Lower bounds from spin-reflection positivity for a seven-site cluster with 10 bonds in the attractive Hubbard model

The seven sites have one orbital each, and the 10 bonds are 1–2–3–4–5, 1–3, 1–6, 2–5, 2–7, 3–6 and 3–7. The Hamiltonian is H = −t Σ hᵢⱼ + U Σ nᵢ↑nᵢ↓, where hᵢⱼ = Σσ (c†ᵢσ cⱼσ + h.c.) hops along a bond. Here t = 1 and U = −8, so energies are in units of t.

E(N) is the lowest energy of this finite lattice model with N electrons. We certify E(8) and its even neighbours.

Bounds are rounded outwards (lower ones down, upper ones up), unless marked ≈. Differences and percentages come from the printed numbers, and errors marked < are rounded up.

Every multiplet of 8 electrons has a state with four of each spin. Its amplitudes form a 35×35 matrix W, indexed by the up and down occupations a and b. H acts as L(W) = TW + WT + D∘W, where T is the one-body operator for four spinless fermions, ∘ multiplies entries and D(a, b) = −8a·b. So D is minus a Gram matrix.

Replacing a Hermitian W by |W| can't raise that term and changes no other, so some lowest state has W₀ ⪰ 0 (Lieb). If W ≻ 0 and L(W) ⪰ eW, then E(8) tr(W₀W) = tr(W₀L(W)) ≥ e tr(W₀W). This matrix form of Barta's bound needs only 35×35 factorizations for 1,225 amplitudes. The one-electron levels are −3.191, −1.059, −0.529, 0, 0.908, 1.712 and 2.159. W = 1 has L(W) = 2T − 32, so the lowest four give e ≈ 2×(−4.779) − 32 = −41.558. The best determinant found gives −33.99949 and a converged Lanczos vector −34.81514. Errors below are measured from the latter, as shares of the correlation energy between the two, 0.81565.

The matrix exp(−βT) is a number-projected BCS state, and multiplying its entries by exp(−gD), a Gutzwiller factor, keeps it positive. With tr W² = 1 and δ = 10⁻⁷ added to the diagonal, the largest e and the Rayleigh quotient bracket E(8) (a dash is below −100):

β | g = 0 | g = 0.05 | g = 0.1 | g = 0.2 | g = 0.3
0.1 | [−38.4, −33.7] | [−39.3, −33.2] | [−40.0, −32.9] | [−40.8, −32.4] | [−41.3, −32.2]
0.2 | [−36.1, −34.47] | [−37.5, −34.10] | [−38.6, −33.6] | [−40.1, −32.8] | [−40.9, −32.3]
0.3 | [−44.0, −34.46] | [−36.0, −34.50] | [−37.4, −34.08] | [−39.4, −33.1] | [−40.6, −32.5]
0.5 | [−83, −33.5] | [−39.9, −34.56] | [−35.70, −34.58] | [−38.3, −33.6] | [−39.9, −32.8]
1 | [–, −30.8] | [−54, −33.4] | [−38.9, −34.51] | [−36.9, −34.16] | [−38.9, −33.1]
2 | [–, −28.8] | [−67, −31.8] | [−46, −33.6] | [−39.7, −34.24] | [−38.9, −33.3]

The best lower bound here, at β = 0.5 and g = 0.1, errs by 108%, and the best upper bound, at the same point, by 29%. Lanczos vectors grown from W = 1 needn't be positive, so δ is tuned for their lower bounds.

steps | least eigenvalue of W | δ | E(8) ≥ | error | E(8) ≤ | error
4 | 0.04 | 0.03 | −35.96 | 140% | −34.613 | 25%
8 | 0.02 | 0.01 | −35.25 | 53% | −34.792 | 2.8%
12 | 0.02 | 0.01 | −35.16 | 42% | −34.8097 | 0.67%
16 | 0.02 | 0.003 | −34.94 | 15% | −34.81420 | 0.12%
24 | 0.01 | 3×10⁻⁴ | −34.847 | 3.9% | −34.81510 | 0.0049%
32 | 0.01 | 10⁻⁴ | −34.8204 | 0.64% | −34.81514 | <0.002%

After 95 Lanczos steps, W's eigenvalues begin 0.581, 0.377, 0.320, 0.252 and 0.227. With δ = 10⁻⁷ it proves −34.81515 ≤ E(8) ≤ −34.81514, in 0.05 s. Other sectors go the same way.

N | size of W | free electrons | E(N) ≥ | E(N) ≤ | E(N) − E(N − 2)
2 | 7 | −6.382 | −10.0841 | −10.0840 | –
4 | 21 | −8.500 | −18.6721 | −18.6720 | [−8.5881, −8.5879]
6 | 35 | −9.558 | −26.9747 | −26.9745 | [−8.3027, −8.3024]
8 | 35 | −9.558 | −34.8152 | −34.8151 | [−7.8407, −7.8404]
10 | 21 | −7.742 | −42.3463 | −42.3462 | [−7.5312, −7.5310]
12 | 7 | −4.318 | −49.3456 | −49.3455 | [−6.9994, −6.9992]

So at N = 8 the next pair costs 0.3092 to 0.3097 more than the last, against 1.816 for free electrons.